Counting pairs by their shells: a lower bound on the ground-state energy of Ta⁴⁸⁺

In Ta⁴⁸⁺, 25 electrons move around a fixed nucleus of charge Z = 73. In atomic units their nonrelativistic Hamiltonian is H = Σ h_i + Σ 1/r_ij, with h = −½∇² − Z/r and the second sum over the 300 pairs. We bound the ground-state energy E in the continuum, by reducing H to a function of how many electrons are in each hydrogenic shell. Working is shown rounded, but the final bounds have been verified in exact and interval arithmetic. Bounds on E are rounded outwards, and the windows between them come from the printed numbers. Some other working uses unrounded values, so its last digits may not match, and a number printed as zero may only be small.

The shells K, L, M, N, O, … of h have n = 1, 2, 3, 4, 5, …, levels −2664.5/n², and room for 2n² electrons. An electron in the continuum has h ≥ 0, so it does no better than one in a high shell. Without any repulsion the lowest occupation is K²L⁸M¹⁵, with the energy −2664.5(2 + 8/4 + 15/9) = −15099. From above, the hydrogenic state 1s² 2s² 2p⁶ 3s² 3p⁶ 3d⁷ ⁴F adds a repulsion of 2269. Its orbitals do better with the separate charges 72.6 for 1s, 70.7 for 2s, 69 for 2p, 66.5 for 3s, 63.9 for 3p and 60 for 3d, made orthogonal in order of n, and give E ≤ −12967.

A constant repulsion for each type of pair
Name a pair's type A by its two shells, and let Π_A project on the antisymmetric pair states of that type. Let r_A be the largest eigenvalue of r₁₂ within A, and c_AB the norm of its block between A and B. If a state has parts a and b of those types, then with any positive weights y, 2|a||b| ≤ (y_B/y_A)|a|² + (y_A/y_B)|b|². So on any chosen set of types, the matrix of r₁₂ is at most Σ d_A Π_A, with d_A = r_A + Σ c_AB y_B/y_A summed over the other chosen types. Bazley's inequality says that 1/r₁₂ is at least the inverse of that matrix. So 1/r₁₂ ≥ Σ Π_A/d_A, and pairs of the other types keep no repulsion. Then E is at least the lowest energy of any occupation of the shells. Electrons beyond the shells of those types do best to fill the next shells in order, so we consider only occupations in which they do. Each type that we add raises the d of the others.

We quote r and c for Z = 1, rounded up, so that a pair's repulsion is Z/d. Roughly, r² is the sum of the two shells' mean square radii, and the root mean square radius of an s orbital is n√((5n² + 1)/2), or 1.73 for K, 6.48 for L, 14.4 for M and 25.5 for N. If only one occupation mattered, with p_A pairs of type A, the best y_A would be proportional to √p_A/d_A. For each try we optimize the weights against all occupations, to two digits and between 0.000001 and 1.

To choose which types to try at each step, we take the four lowest occupations, less any that lie above the lowest by more than 3% of the window between our two bounds. We rank the types that keep no repulsion in them by their total number of pairs divided by √(n⁴ + n′⁴), a rough measure of r for the shells n and n′. We try adding each of the top three, and the top two together, as far as there are that many. We stop when nothing is left to try, or when every try gains under 0.6% of the window (1.2% if it adds two types).

Start
Take the types within the shells up to L.
type | r | c to the types above | y
KK | 2.19 | – | 0.44
KL | 6.27 | 0.64 | 1
LL | 9.71 | 0.25, 0.88 | 0.9
The lowest occupation is K²L⁸M¹⁵, at −15099 + 73(1/4.16 + 16/7.34 + 28/10.81) = −14733. Next come K²L⁷M¹⁶ at −14430 and K²L⁶M¹⁷ at −14121. In K²L⁸M¹⁵ the couplings cost most for KL, whose d is 6.27 + (0.64·0.44 + 0.88·0.9)/1 = 7.34.

Step 1
In K²L⁸M¹⁵, the pairs that keep no repulsion are 30 KM, 120 LM and 105 MM.

When both of a type's shells are full, each of its pair states is occupied exactly once, so the mean eigenvalue of r₁₂ can replace the largest. That follows from keeping the block of r₁₂ as a matrix and using the convexity of 1/x. The means are 5.55 for KL and 7.72 for LL.

Some couplings are forbidden by the Pauli principle. In K²L⁸M¹⁵, a pair of type KL can't become LL. A pair's set of types may depend on the other electrons' shells, since those commute with everything that acts on the pair. So we can leave out any type for which they leave no room, and its coupling with it. An outer type then pays nothing for its coupling to a full inner shell, so the weights should fall steeply outwards, until an occupation with an inner hole comes down level with the lowest.
try | r | lowest occupations, within 2 | gain
add KM | 13.62 | K²L⁸M¹⁵ | 99
add LM | 16.81 | K²L⁸M¹⁵ | 405
add MM | 23.32 | K²L⁸M¹⁵ | 286
add LM and MM | 16.81 and 23.32 | K²L⁸M¹⁵ | 615
use the means | – | K²L⁸M¹⁵ | 61
drop the forbidden couplings | – | K²L⁸M¹⁵ | 64
Going by the gain for each type added, we add LM. Of the chosen types, it couples most to LL (c = 2.49) and KL (c = 0.42). The weights become 0.38 for KK, 0.9 for KL, 0.58 for LL and 1 for LM. The lowest occupation is K²L⁸M¹⁵, at −15099 + 73(1/4.51 + 16/7.57 + 28/15.53 + 120/18.69) = −14328. Next come K²L⁸M¹⁴N at −14230 and K²L⁸M¹³N² at −14132.

Step 2
In K²L⁸M¹⁵, the pairs that keep no repulsion are 30 KM and 105 MM.
try | r | lowest occupations, within 2 | gain
add KM | 13.62 | K²L⁸M¹⁵ | 85
add MM | 23.32 | K²L⁸M¹⁵ | 210
add KM and MM | 13.62 and 23.32 | K²L⁸M¹⁵ | 292
use the means | – | K²L⁸M¹⁵ | 38
drop the forbidden couplings | – | K²L⁸M¹⁵ and K²L⁷M¹⁶ | 174
Going by the gain for each type added, we add MM. Of the chosen types, it couples most to LM (c = 2.76) and LL (c = 1.26). The weights become 0.41 for KK, 0.99 for KL, 0.58 for LL, 1 for LM and 0.67 for MM. The lowest occupation is K²L⁸M¹⁵, at −15099 + 73(1/4.56 + 16/7.58 + 28/17.14 + 120/20.58 + 105/28.80) = −14118. Next come K²L⁸M¹⁴N at −14052 and K²L⁸M¹³N² at −13984.

Step 3
In K²L⁸M¹⁵, the pairs that keep no repulsion are 30 KM.
try | r | lowest occupations, within 2 | gain
add KM | 13.62 | K²L⁸M¹⁵ | 81
use the means | – | K²L⁸M¹⁵ | 34
drop the forbidden couplings | – | K²L⁸M¹⁵ and K²L⁷M¹⁶ | 269
So we drop the forbidden couplings. The weights become 1 for KK, 0.16 for KL, 0.00002 for LL, 0.0000059 for LM and 0.000001 for MM. The lowest occupation is K²L⁸M¹⁵, at −15099 + 73(1/2.19 + 16/6.27 + 28/10.51 + 120/17.28 + 105/23.32) = −13849. Next come K²L⁷M¹⁶ at −13849 and K²L⁸M¹⁴N at −13797. In K²L⁸M¹⁵ the couplings cost most for LL, whose d is 9.71 + (2.49·0.0000059 + 1.26·0.000001)/0.00002 = 10.51.

Step 4
In K²L⁸M¹⁵, the pairs that keep no repulsion are 30 KM.
try | r | lowest occupations, within 2 | gain
add KM | 13.62 | K²L⁷M¹⁶ and K²L⁸M¹⁵ | 141
use the means | – | K²L⁸M¹⁵ and K²L⁷M¹⁶ | 55
So we add KM. Of the chosen types, it couples most to KL (c = 1.82) and LM (c = 0.71). The weights become 1 for KK, 0.0072 for KL, 0.000011 for LL, 0.0013 for KM, 0.0000045 for LM and 0.000001 for MM. The lowest occupation is K²L⁷M¹⁶, at −14729 + 73(1/2.19 + 14/6.60 + 21/10.84 + 32/23.70 + 112/23.51 + 120/35.74) = −13708. Next come K²L⁸M¹⁵ at −13708 and K²L⁸M¹⁴N at −13666.

Step 5
try | r | lowest occupations, within 2 | gain
use the means | – | K²L⁷M¹⁶ and K²L⁸M¹⁵ | 46
So we use the means. The weights become 1 for KK, 0.0052 for KL, 0.0000065 for LL, 0.0013 for KM, 0.0000031 for LM and 0.000001 for MM. The lowest occupation is K²L⁷M¹⁶, at −14729 + 73(1/2.19 + 14/6.73 + 21/11.09 + 32/20.90 + 112/22.92 + 120/31.88) = −13662. Next come K²L⁸M¹⁵ at −13662 and K²L⁸M¹⁴N at −13620. In K²L⁷M¹⁶ the couplings cost most for LM, whose d is 16.81 + (2.49·0.0000065 + 2.76·0.000001)/0.0000031 = 22.92.

The proof
These are the types that we have chosen.
type | r | c to the types above | y
KK | 2.19 | – | 1
KL | 6.27 | 0.64 | 0.0052
LL | 9.71 | 0.25, 0.88 | 0.0000065
KM | 13.62 | 0.27, 1.82, 0.41 | 0.0013
LM | 16.81 | 0.16, 0.42, 2.49, 0.71 | 0.0000031
MM | 23.32 | 0.05, 0.16, 1.26, 0.40, 2.76 | 0.000001
There are finitely many occupations to compare, and K²L⁷M¹⁶ is the lowest of them all. So −13663 ≤ E ≤ −12967, a window of 696.

Where the repulsion went
The hydrogenic state's repulsion is 2269. Replacing ⟨1/r₁₂⟩ by 1/⟨r₁₂⟩ in each of its pair states leaves 1845. Using one distance for each type leaves 1519. Paying for the couplings leaves 1437.

A second case, with the same method and notation
In Ta⁴³⁺, 30 electrons move around a fixed nucleus of charge Z = 73. In atomic units their nonrelativistic Hamiltonian is H = Σ h_i + Σ 1/r_ij, with h = −½∇² − Z/r and the second sum over the 435 pairs. We bound the ground-state energy E in the continuum, by reducing H to a function of how many electrons are in each hydrogenic shell.

The shells K, L, M, N, O, … of h have n = 1, 2, 3, 4, 5, …, levels −2664.5/n², and room for 2n² electrons. Without any repulsion the lowest occupation is K²L⁸M¹⁸N², with the energy −2664.5(2 + 8/4 + 18/9 + 2/16) = −16320. From above, the hydrogenic state 1s² 2s² 2p⁶ 3s² 3p⁶ 3d¹⁰ 4s² ¹S adds a repulsion of 2971. Its orbitals do better with the separate charges 72.6 for 1s, 70.7 for 2s, 68.9 for 2p, 67.2 for 3s, 63.2 for 3p, 58.6 for 3d and 61.7 for 4s, made orthogonal in order of n, and give E ≤ −13563.

We quote r and c for Z = 1, rounded up, so that a pair's repulsion is Z/d. Roughly, r² is the sum of the two shells' mean square radii, and the root mean square radius of an s orbital is n√((5n² + 1)/2), or 1.73 for K, 6.48 for L, 14.4 for M, 25.5 for N and 39.7 for O.

Start
Take the types within the shells up to M.
type | r | c to the types above | y
KK | 2.19 | – | 0.36
KL | 6.27 | 0.64 | 0.75
LL | 9.71 | 0.25, 0.88 | 0.49
KM | 13.62 | 0.27, 1.82, 0.41 | 0.57
LM | 16.81 | 0.16, 0.42, 2.49, 0.71 | 0.99
MM | 23.32 | 0.05, 0.16, 1.26, 0.40, 2.76 | 0.76
The lowest occupation is K²L⁸M¹⁸N², at −16320 + 73(1/4.84 + 16/9.25 + 28/18.70 + 36/18.30 + 144/20.95 + 153/28.21) = −15028. Next come K²L⁸M¹⁷N³ at −14978 and K²L⁸M¹⁶N⁴ at −14926. In K²L⁸M¹⁸N² the couplings cost most for LM, whose d is 16.81 + (0.16·0.36 + 0.42·0.75 + 2.49·0.49 + 0.71·0.57 + 2.76·0.76)/0.99 = 20.95.

Step 1
In K²L⁸M¹⁸N², the pairs that keep no repulsion are 4 KN, 16 LN, 36 MN and 1 NN.

When both of a type's shells are full, each of its pair states is occupied exactly once, so the mean eigenvalue of r₁₂ can replace the largest. The means are 5.55 for KL, 7.72 for LL, 11.62 for KM, 12.74 for LM and 16.51 for MM.

Some couplings are forbidden by the Pauli principle. In K²L⁸M¹⁸N², a pair of type LM can't become MM.
try | r | lowest occupations, within 3 | gain
add KN | 24.07 | K²L⁸M¹⁸N² | 0
add LN | 26.99 | K²L⁸M¹⁸N² | 1
add MN | 33.43 | K²L⁸M¹⁸N² | 13
add LN and MN | 26.99 and 33.43 | K²L⁸M¹⁸N² | 13
use the means | – | K²L⁸M¹⁷N³ | 76
drop the forbidden couplings | – | K²L⁸M¹⁷N³ and K²L⁷M¹⁸N³ | 411
So we drop the forbidden couplings. The weights become 1 for KK, 0.007 for KL, 0.0000091 for LL, 0.0014 for KM, 0.0000042 for LM and 0.000001 for MM. The lowest occupation is K²L⁸M¹⁷N³, at −16191 + 73(1/2.19 + 16/6.63 + 28/10.86 + 34/13.62 + 136/17.47 + 136/23.32) = −14617. Next come K²L⁷M¹⁸N³ at −14617 and K²L⁸M¹⁸N² at −14593. In K²L⁸M¹⁷N³ the couplings cost most for LL, whose d is 9.71 + (2.49·0.0000042)/0.0000091 = 10.86.

Step 2
In K²L⁸M¹⁷N³, the pairs that keep no repulsion are 6 KN, 24 LN, 51 MN and 3 NN.
try | r | lowest occupations, within 3 | gain
add KN | 24.07 | K²L⁸M¹⁷N³ and K²L⁷M¹⁸N³ | 2
add LN | 26.99 | K²L⁸M¹⁷N³ and K²L⁷M¹⁸N³ | 15
add MN | 33.43 | K²L⁸M¹⁷N³ and K²L⁷M¹⁸N³ | 43
add LN and MN | 26.99 and 33.43 | K²L⁸M¹⁷N³ and K²L⁷M¹⁸N³ | 56
use the means | – | K²L⁷M¹⁷N⁴ and K²L⁸M¹⁷N³ | 55
Going by the gain for each type added, we use the means. The weights become 1 for KK, 0.0054 for KL, 0.0000067 for LL, 0.0012 for KM, 0.0000031 for LM and 0.000001 for MM. The lowest occupation is K²L⁷M¹⁷N⁴, at −15691 + 73(1/2.19 + 14/6.68 + 21/10.86 + 34/21.81 + 119/23.08 + 136/31.88) = −14562. Next come K²L⁸M¹⁷N³ at −14562 and K²L⁸M¹⁶N⁴ at −14531. In K²L⁷M¹⁷N⁴ the couplings cost most for LM, whose d is 16.81 + (2.49·0.0000067 + 2.76·0.000001)/0.0000031 = 23.08.

Step 3
In K²L⁷M¹⁷N⁴, the pairs that keep no repulsion are 8 KN, 28 LN, 68 MN and 6 NN.
try | r | lowest occupations, within 3 | gain
add KN | 24.07 | K²L⁷M¹⁷N⁴ and K²L⁸M¹⁷N³ | 2
add LN | 26.99 | K²L⁸M¹⁷N³ and K²L⁷M¹⁷N⁴ | 14
add MN | 33.43 | K²L⁸M¹⁷N³ and K²L⁷M¹⁷N⁴ | 43
add LN and MN | 26.99 and 33.43 | K²L⁷M¹⁷N⁴ and K²L⁸M¹⁷N³ | 55
Going by the gain for each type added, we add MN. Of the chosen types, it couples most to MM (c = 5.37) and LM (c = 1.65). The weights become 1 for KK, 0.011 for KL, 0.000024 for LL, 0.0023 for KM, 0.000011 for LM, 0.0000032 for MM and 0.000001 for MN. The lowest occupation is K²L⁸M¹⁷N³, at −16191 + 73(1/2.19 + 16/5.93 + 28/8.89 + 34/13.62 + 136/17.76 + 136/25.00 + 51/50.61) = −14519. Next come K²L⁷M¹⁷N⁴ at −14518 and K²L⁸M¹⁷N²O at −14483.

Step 4
In K²L⁸M¹⁷N³, the pairs that keep no repulsion are 6 KN, 24 LN and 3 NN.
try | r | lowest occupations, within 3 | gain
add KN | 24.07 | K²L⁸M¹⁷N³ and K²L⁷M¹⁷N⁴ | 2
add LN | 26.99 | K²L⁷M¹⁷N⁴ and K²L⁸M¹⁷N³ | 12
add NN | 42.95 | K²L⁸M¹⁷N³ and K²L⁷M¹⁷N⁴ | 0
add KN and LN | 24.07 and 26.99 | K²L⁸M¹⁷N³ and K²L⁷M¹⁷N⁴ | 15
Going by the gain for each type added, we add LN. Of the chosen types, it couples most to LM (c = 3.80) and MN (c = 2.25). The weights become 1 for KK, 0.011 for KL, 0.000024 for LL, 0.0023 for KM, 0.0000099 for LM, 0.0000033 for MM, 0.0000013 for LN and 0.000001 for MN. The lowest occupation is K²L⁷M¹⁷N⁴, at −15691 + 73(1/2.20 + 14/6.65 + 21/10.83 + 34/22.33 + 119/24.43 + 136/33.95 + 28/77.04 + 68/70.41) = −14506. Next come K²L⁸M¹⁷N³ at −14506 and K²L⁸M¹⁷N²O at −14480.

Step 5
In K²L⁷M¹⁷N⁴, the pairs that keep no repulsion are 8 KN and 6 NN.
try | r | lowest occupations, within 3 | gain
add KN | 24.07 | K²L⁸M¹⁷N³ and K²L⁷M¹⁷N⁴ | 2
add NN | 42.95 | K²L⁸M¹⁷N³ and K²L⁷M¹⁷N⁴ | 0
add MO | 46.49 | K²L⁸M¹⁷N³ and K²L⁷M¹⁷N⁴ | −1
add KN and MO | 24.07 and 46.49 | K²L⁸M¹⁷N³ and K²L⁷M¹⁷N⁴ | 2
A negative gain comes only from our limits on the weights, since a new type with y → 0 would cost nothing. The gain is small, so we stop.

The proof
These are the types that we have chosen.
type | r | c to the types above | y
KK | 2.19 | – | 1
KL | 6.27 | 0.64 | 0.011
LL | 9.71 | 0.25, 0.88 | 0.000024
KM | 13.62 | 0.27, 1.82, 0.41 | 0.0023
LM | 16.81 | 0.16, 0.42, 2.49, 0.71 | 0.0000099
MM | 23.32 | 0.05, 0.16, 1.26, 0.40, 2.76 | 0.0000033
LN | 26.99 | 0.10, 0.24, 1.05, 0.44, 3.80, 1.84 | 0.0000013
MN | 33.43 | 0.05, 0.12, 0.78, 0.21, 1.65, 5.37, 2.25 | 0.000001
There are finitely many occupations to compare, and K²L⁷M¹⁷N⁴ is the lowest of them all. So −14507 ≤ E ≤ −13563, a window of 944.

Where the repulsion went
The hydrogenic state's repulsion is 2971. Replacing ⟨1/r₁₂⟩ by 1/⟨r₁₂⟩ in each of its pair states leaves 2420. Using one distance for each type leaves 2372. Paying for the couplings, and leaving types out, leaves 2255. The occupation K²L⁷M¹⁷N⁴ then lies another 441 below K²L⁸M¹⁸N².

A third case, with the same method and notation
In Re⁴⁰⁺, 35 electrons move around a fixed nucleus of charge Z = 75. In atomic units their nonrelativistic Hamiltonian is H = Σ h_i + Σ 1/r_ij, with h = −½∇² − Z/r and the second sum over the 595 pairs. We bound the ground-state energy E in the continuum, by reducing H to a function of how many electrons are in each hydrogenic shell.

The shells K, L, M, N, O, … of h have n = 1, 2, 3, 4, 5, …, levels −2812.5/n², and room for 2n² electrons. Without any repulsion the lowest occupation is K²L⁸M¹⁸N⁷, with the energy −2812.5(2 + 8/4 + 18/9 + 7/16) = −18105. From above, the hydrogenic state 1s² 2s² 2p⁶ 3s² 3p⁶ 3d¹⁰ 4s² 4p⁵ ²P° adds a repulsion of 3636. Its orbitals do better with the separate charges 74.5 for 1s, 72.7 for 2s, 70.9 for 2p, 69 for 3s, 66 for 3p, 60.3 for 3d, 63.2 for 4s and 59.8 for 4p, made orthogonal in order of n, and give E ≤ −14758.

Start
Take the types that occur in K²L⁸M¹⁸N⁷.
type | r | c to the types above | y
KK | 2.19 | – | 0.37
KL | 6.27 | 0.64 | 0.8
LL | 9.71 | 0.25, 0.88 | 0.5
KM | 13.62 | 0.27, 1.82, 0.41 | 0.57
LM | 16.81 | 0.16, 0.42, 2.49, 0.71 | 1
MM | 23.32 | 0.05, 0.16, 1.26, 0.40, 2.76 | 0.71
KN | 24.07 | 0.17, 0.77, 0.20, 3.78, 0.36, 0.16 | 0.14
LN | 26.99 | 0.10, 0.24, 1.05, 0.44, 3.80, 1.84, 0.73 | 0.25
MN | 33.43 | 0.05, 0.12, 0.78, 0.21, 1.65, 5.37, 0.30, 2.25 | 0.42
NN | 42.95 | 0.02, 0.05, 0.26, 0.11, 0.64, 3.13, 0.25, 1.17, 5.63 | 0.066
The lowest occupation is K²L⁸M¹⁸N⁷, at −18105 + 75(1/5.05 + 16/9.36 + 28/19.81 + 36/19.74 + 144/22.55 + 153/32.77 + 14/50.73 + 56/55.93 + 126/50.25 + 21/130.75) = −16595. Next come K²L⁸M¹⁸N⁶O at −16575 and K²L⁸M¹⁸N⁵O² at −16555. In K²L⁸M¹⁸N⁷ the couplings cost most for LM, whose d is 16.81 + (0.16·0.37 + 0.42·0.8 + 2.49·0.5 + 0.71·0.57 + 2.76·0.71 + 0.36·0.14 + 3.80·0.25 + 1.65·0.42 + 0.64·0.066)/1 = 22.55.

Step 1
In K²L⁸M¹⁸N⁶O, the pairs that keep no repulsion are 2 KO, 8 LO, 18 MO and 6 NO.

When both of a type's shells are full, each of its pair states is occupied exactly once, so the mean eigenvalue of r₁₂ can replace the largest. The means are 5.55 for KL, 7.72 for LL, 11.62 for KM, 12.74 for LM and 16.51 for MM.

Some couplings are forbidden by the Pauli principle. In K²L⁸M¹⁸N⁷, a pair of type NN can't become MN.
try | r | lowest occupations, within 4 | gain
add LO | 40.34 | K²L⁸M¹⁸N⁷ | 0
add MO | 46.49 | K²L⁸M¹⁸N⁷ | 0
add NO | 56.08 | K²L⁸M¹⁸N⁷ | 0
add LO and MO | 40.34 and 46.49 | K²L⁸M¹⁸N⁷ | 0
use the means | – | K²L⁸M¹⁷N⁸ | 124
drop the forbidden couplings | – | K²L⁸M¹⁷N⁸ and K²L⁷M¹⁷N⁹ | 540
So we drop the forbidden couplings. The weights become 1 for KK, 0.02 for KL, 0.000077 for LL, 0.0036 for KM, 0.000031 for LM, 0.0000076 for MM, 0.00095 for KN, 0.00001 for LN, 0.0000045 for MN and 0.000001 for NN. The lowest occupation is K²L⁸M¹⁷N⁸, at −17969 + 75(1/2.19 + 16/6.63 + 28/10.90 + 34/14.62 + 136/18.97 + 136/26.91 + 16/38.40 + 64/39.90 + 136/43.75 + 28/68.28) = −16054. Next come K²L⁷M¹⁷N⁹ at −16054 and K²L⁸M¹⁷N⁷O at −16047. In K²L⁸M¹⁷N⁸ the couplings cost most for MN, whose d is 33.43 + (5.37·0.0000076 + 5.63·0.000001)/0.0000045 = 43.75.

Step 2
In K²L⁸M¹⁷N⁷O, the pairs that keep no repulsion are 2 KO, 8 LO, 17 MO and 7 NO.
try | r | lowest occupations, within 4 | gain
add LO | 40.34 | K²L⁸M¹⁷N⁸ and K²L⁷M¹⁷N⁹ | −1
add MO | 46.49 | K²L⁸M¹⁷N⁸ and K²L⁷M¹⁷N⁹ | −1
add NO | 56.08 | K²L⁸M¹⁷N⁸ and K²L⁷M¹⁷N⁹ | −1
add LO and MO | 40.34 and 46.49 | K²L⁷M¹⁷N⁹ and K²L⁸M¹⁷N⁸ | −1
use the means | – | K²L⁷M¹⁷N⁹ and K²L⁸M¹⁷N⁸ | 49
A negative gain comes only from our limits on the weights, since a new type with y → 0 would cost nothing. So we use the means. The weights become 1 for KK, 0.016 for KL, 0.000052 for LL, 0.0035 for KM, 0.000022 for LM, 0.0000073 for MM, 0.001 for KN, 0.0000069 for LN, 0.0000044 for MN and 0.000001 for NN. The lowest occupation is K²L⁷M¹⁷N⁹, at −17441 + 75(1/2.20 + 14/6.72 + 21/10.97 + 34/23.03 + 119/25.16 + 136/37.04 + 18/49.63 + 63/48.62 + 153/55.40 + 36/89.88) = −16005. Next come K²L⁸M¹⁷N⁸ at −16005 and K²L⁸M¹⁷N⁷O at −15998. In K²L⁷M¹⁷N⁹ the couplings cost most for LM, whose d is 16.81 + (2.49·0.000052 + 2.76·0.0000073 + 3.80·0.0000069 + 1.65·0.0000044 + 0.64·0.000001)/0.000022 = 25.16.

Step 3
In K²L⁸M¹⁷N⁷O, the pairs that keep no repulsion are 2 KO, 8 LO, 17 MO and 7 NO.
try | r | lowest occupations, within 4 | gain
add LO | 40.34 | K²L⁸M¹⁷N⁸ and K²L⁷M¹⁷N⁹ | −1
add MO | 46.49 | K²L⁸M¹⁷N⁸ and K²L⁷M¹⁷N⁹ | −1
add NO | 56.08 | K²L⁷M¹⁷N⁹ and K²L⁸M¹⁷N⁸ | −1
add LO and MO | 40.34 and 46.49 | K²L⁸M¹⁷N⁸ and K²L⁷M¹⁷N⁹ | −1
Nothing here helps, so we stop.

The proof
These are the types that we have chosen.
type | r | c to the types above | y
KK | 2.19 | – | 1
KL | 6.27 | 0.64 | 0.016
LL | 9.71 | 0.25, 0.88 | 0.000052
KM | 13.62 | 0.27, 1.82, 0.41 | 0.0035
LM | 16.81 | 0.16, 0.42, 2.49, 0.71 | 0.000022
MM | 23.32 | 0.05, 0.16, 1.26, 0.40, 2.76 | 0.0000073
KN | 24.07 | 0.17, 0.77, 0.20, 3.78, 0.36, 0.16 | 0.001
LN | 26.99 | 0.10, 0.24, 1.05, 0.44, 3.80, 1.84, 0.73 | 0.0000069
MN | 33.43 | 0.05, 0.12, 0.78, 0.21, 1.65, 5.37, 0.30, 2.25 | 0.0000044
NN | 42.95 | 0.02, 0.05, 0.26, 0.11, 0.64, 3.13, 0.25, 1.17, 5.63 | 0.000001
There are finitely many occupations to compare, and K²L⁷M¹⁷N⁹ is the lowest of them all. So −16006 ≤ E ≤ −14758, a window of 1248.

Where the repulsion went
The hydrogenic state's repulsion is 3636. Replacing ⟨1/r₁₂⟩ by 1/⟨r₁₂⟩ in each of its pair states leaves 2952. Using one distance for each type leaves 2816. Paying for the couplings leaves 2560. The occupation K²L⁷M¹⁷N⁹ then lies another 460 below K²L⁸M¹⁸N⁷.

A fourth case, with the same method and notation
In Ta³⁷⁺, 36 electrons move around a fixed nucleus of charge Z = 73. In atomic units their nonrelativistic Hamiltonian is H = Σ h_i + Σ 1/r_ij, with h = −½∇² − Z/r and the second sum over the 630 pairs. We bound the ground-state energy E in the continuum, by reducing H to a function of how many electrons are in each hydrogenic shell.

The shells K, L, M, N, O, … of h have n = 1, 2, 3, 4, 5, …, levels −2664.5/n², and room for 2n² electrons. Without any repulsion the lowest occupation is K²L⁸M¹⁸N⁸, with the energy −2664.5(2 + 8/4 + 18/9 + 8/16) = −17319. From above, the hydrogenic state 1s² 2s² 2p⁶ 3s² 3p⁶ 3d¹⁰ 4s² 4p⁶ ¹S adds a repulsion of 3661. Its orbitals do better with the separate charges 72.5 for 1s, 70.7 for 2s, 68.9 for 2p, 67 for 3s, 64.2 for 3p, 58.2 for 3d, 61 for 4s and 57.7 for 4p, made orthogonal in order of n, and give E ≤ −13964.

Start
Take the types that occur in K²L⁸M¹⁸N⁸.
type | r | c to the types above | y
KK | 2.19 | – | 0.38
KL | 6.27 | 0.64 | 0.81
LL | 9.71 | 0.25, 0.88 | 0.5
KM | 13.62 | 0.27, 1.82, 0.41 | 0.57
LM | 16.81 | 0.16, 0.42, 2.49, 0.71 | 1
MM | 23.32 | 0.05, 0.16, 1.26, 0.40, 2.76 | 0.7
KN | 24.07 | 0.17, 0.77, 0.20, 3.78, 0.36, 0.16 | 0.16
LN | 26.99 | 0.10, 0.24, 1.05, 0.44, 3.80, 1.84, 0.73 | 0.29
MN | 33.43 | 0.05, 0.12, 0.78, 0.21, 1.65, 5.37, 0.30, 2.25 | 0.46
NN | 42.95 | 0.02, 0.05, 0.26, 0.11, 0.64, 3.13, 0.25, 1.17, 5.63 | 0.092
The lowest occupation is K²L⁸M¹⁸N⁸, at −17319 + 73(1/5.01 + 16/9.36 + 28/19.98 + 36/19.95 + 144/22.77 + 153/33.44 + 16/47.74 + 64/52.35 + 144/49.20 + 28/108.61) = −15804. Next come K²L⁸M¹⁸N⁷O at −15790 and K²L⁸M¹⁸N⁶O² at −15775. In K²L⁸M¹⁸N⁸ the couplings cost most for LM, whose d is 16.81 + (0.16·0.38 + 0.42·0.81 + 2.49·0.5 + 0.71·0.57 + 2.76·0.7 + 0.36·0.16 + 3.80·0.29 + 1.65·0.46 + 0.64·0.092)/1 = 22.77.

Step 1
In K²L⁸M¹⁸N⁷O, the pairs that keep no repulsion are 2 KO, 8 LO, 18 MO and 7 NO.

When both of a type's shells are full, each of its pair states is occupied exactly once, so the mean eigenvalue of r₁₂ can replace the largest. The means are 5.55 for KL, 7.72 for LL, 11.62 for KM, 12.74 for LM and 16.51 for MM.

Some couplings are forbidden by the Pauli principle. In K²L⁸M¹⁸N⁸, a pair of type NN can't become MN.
try | r | lowest occupations, within 4 | gain
add LO | 40.34 | K²L⁸M¹⁸N⁸ | 0
add MO | 46.49 | K²L⁸M¹⁸N⁸ | 0
add NO | 56.08 | K²L⁸M¹⁸N⁸ | 0
add LO and MO | 40.34 and 46.49 | K²L⁸M¹⁸N⁸ | 0
use the means | – | K²L⁸M¹⁷N⁹ | 119
drop the forbidden couplings | – | K²L⁸M¹⁷N⁹, K²L⁷M¹⁷N¹⁰ and K²L⁸M¹⁷N⁸O | 528
So we drop the forbidden couplings. The weights become 1 for KK, 0.017 for KL, 0.000055 for LL, 0.0033 for KM, 0.000024 for LM, 0.0000062 for MM, 0.00098 for KN, 0.0000086 for LN, 0.000004 for MN and 0.000001 for NN. The lowest occupation is K²L⁸M¹⁷N⁹, at −17190 + 73(1/2.19 + 16/6.67 + 28/11.02 + 34/14.74 + 136/19.19 + 136/27.29 + 18/36.80 + 72/38.78 + 153/43.16 + 36/65.47) = −15276. Next come K²L⁷M¹⁷N¹⁰ at −15276 and K²L⁸M¹⁷N⁸O at −15273. In K²L⁸M¹⁷N⁹ the couplings cost most for MN, whose d is 33.43 + (5.37·0.0000062 + 5.63·0.000001)/0.000004 = 43.16.

Step 2
In K²L⁸M¹⁷N⁸O, the pairs that keep no repulsion are 2 KO, 8 LO, 17 MO and 8 NO.
try | r | lowest occupations, within 4 | gain
add LO | 40.34 | K²L⁷M¹⁷N¹⁰, K²L⁸M¹⁷N⁹ and K²L⁸M¹⁷N⁸O | −1
add MO | 46.49 | K²L⁸M¹⁷N⁹ and K²L⁷M¹⁷N¹⁰ | −1
add NO | 56.08 | K²L⁸M¹⁷N⁹, K²L⁷M¹⁷N¹⁰ and K²L⁸M¹⁷N⁸O | −1
add LO and MO | 40.34 and 46.49 | K²L⁸M¹⁷N⁹, K²L⁷M¹⁷N¹⁰ and K²L⁸M¹⁷N⁸O | −1
use the means | – | K²L⁸M¹⁷N⁹, K²L⁷M¹⁷N¹⁰ and K²L⁸M¹⁷N⁸O | 46
A negative gain comes only from our limits on the weights, since a new type with y → 0 would cost nothing. So we use the means. The weights become 1 for KK, 0.014 for KL, 0.000037 for LL, 0.0031 for KM, 0.000017 for LM, 0.000006 for MM, 0.001 for KN, 0.0000059 for LN, 0.0000039 for MN and 0.000001 for NN. The lowest occupation is K²L⁸M¹⁷N⁹, at −17190 + 73(1/2.19 + 16/6.01 + 28/9.12 + 34/14.84 + 136/19.52 + 136/27.33 + 18/35.79 + 72/39.62 + 153/43.14 + 36/64.91) = −15230. Next come K²L⁷M¹⁷N¹⁰ at −15230 and K²L⁸M¹⁷N⁸O at −15227. In K²L⁸M¹⁷N⁹ the couplings cost most for LM, whose d is 16.81 + (2.76·0.000006 + 3.80·0.0000059 + 1.65·0.0000039 + 0.64·0.000001)/0.000017 = 19.52.

Step 3
In K²L⁸M¹⁷N⁸O, the pairs that keep no repulsion are 2 KO, 8 LO, 17 MO and 8 NO.
try | r | lowest occupations, within 4 | gain
add LO | 40.34 | K²L⁷M¹⁷N¹⁰, K²L⁸M¹⁷N⁹ and K²L⁸M¹⁷N⁸O | −1
add MO | 46.49 | K²L⁸M¹⁷N⁹, K²L⁷M¹⁷N¹⁰ and K²L⁸M¹⁷N⁸O | −1
add NO | 56.08 | K²L⁷M¹⁷N¹⁰, K²L⁸M¹⁷N⁹ and K²L⁸M¹⁷N⁸O | −1
add LO and MO | 40.34 and 46.49 | K²L⁷M¹⁷N¹⁰, K²L⁸M¹⁷N⁹ and K²L⁸M¹⁷N⁸O | −1
Nothing here helps, so we stop.

The proof
These are the types that we have chosen.
type | r | c to the types above | y
KK | 2.19 | – | 1
KL | 6.27 | 0.64 | 0.014
LL | 9.71 | 0.25, 0.88 | 0.000037
KM | 13.62 | 0.27, 1.82, 0.41 | 0.0031
LM | 16.81 | 0.16, 0.42, 2.49, 0.71 | 0.000017
MM | 23.32 | 0.05, 0.16, 1.26, 0.40, 2.76 | 0.000006
KN | 24.07 | 0.17, 0.77, 0.20, 3.78, 0.36, 0.16 | 0.001
LN | 26.99 | 0.10, 0.24, 1.05, 0.44, 3.80, 1.84, 0.73 | 0.0000059
MN | 33.43 | 0.05, 0.12, 0.78, 0.21, 1.65, 5.37, 0.30, 2.25 | 0.0000039
NN | 42.95 | 0.02, 0.05, 0.26, 0.11, 0.64, 3.13, 0.25, 1.17, 5.63 | 0.000001
There are finitely many occupations to compare, and K²L⁸M¹⁷N⁹ is the lowest of them all. So −15231 ≤ E ≤ −13964, a window of 1267.

Where the repulsion went
The hydrogenic state's repulsion is 3661. Replacing ⟨1/r₁₂⟩ by 1/⟨r₁₂⟩ in each of its pair states leaves 2971. Using one distance for each type leaves 2820. Paying for the couplings leaves 2545. The occupation K²L⁸M¹⁷N⁹ then lies another 456 below K²L⁸M¹⁸N⁸.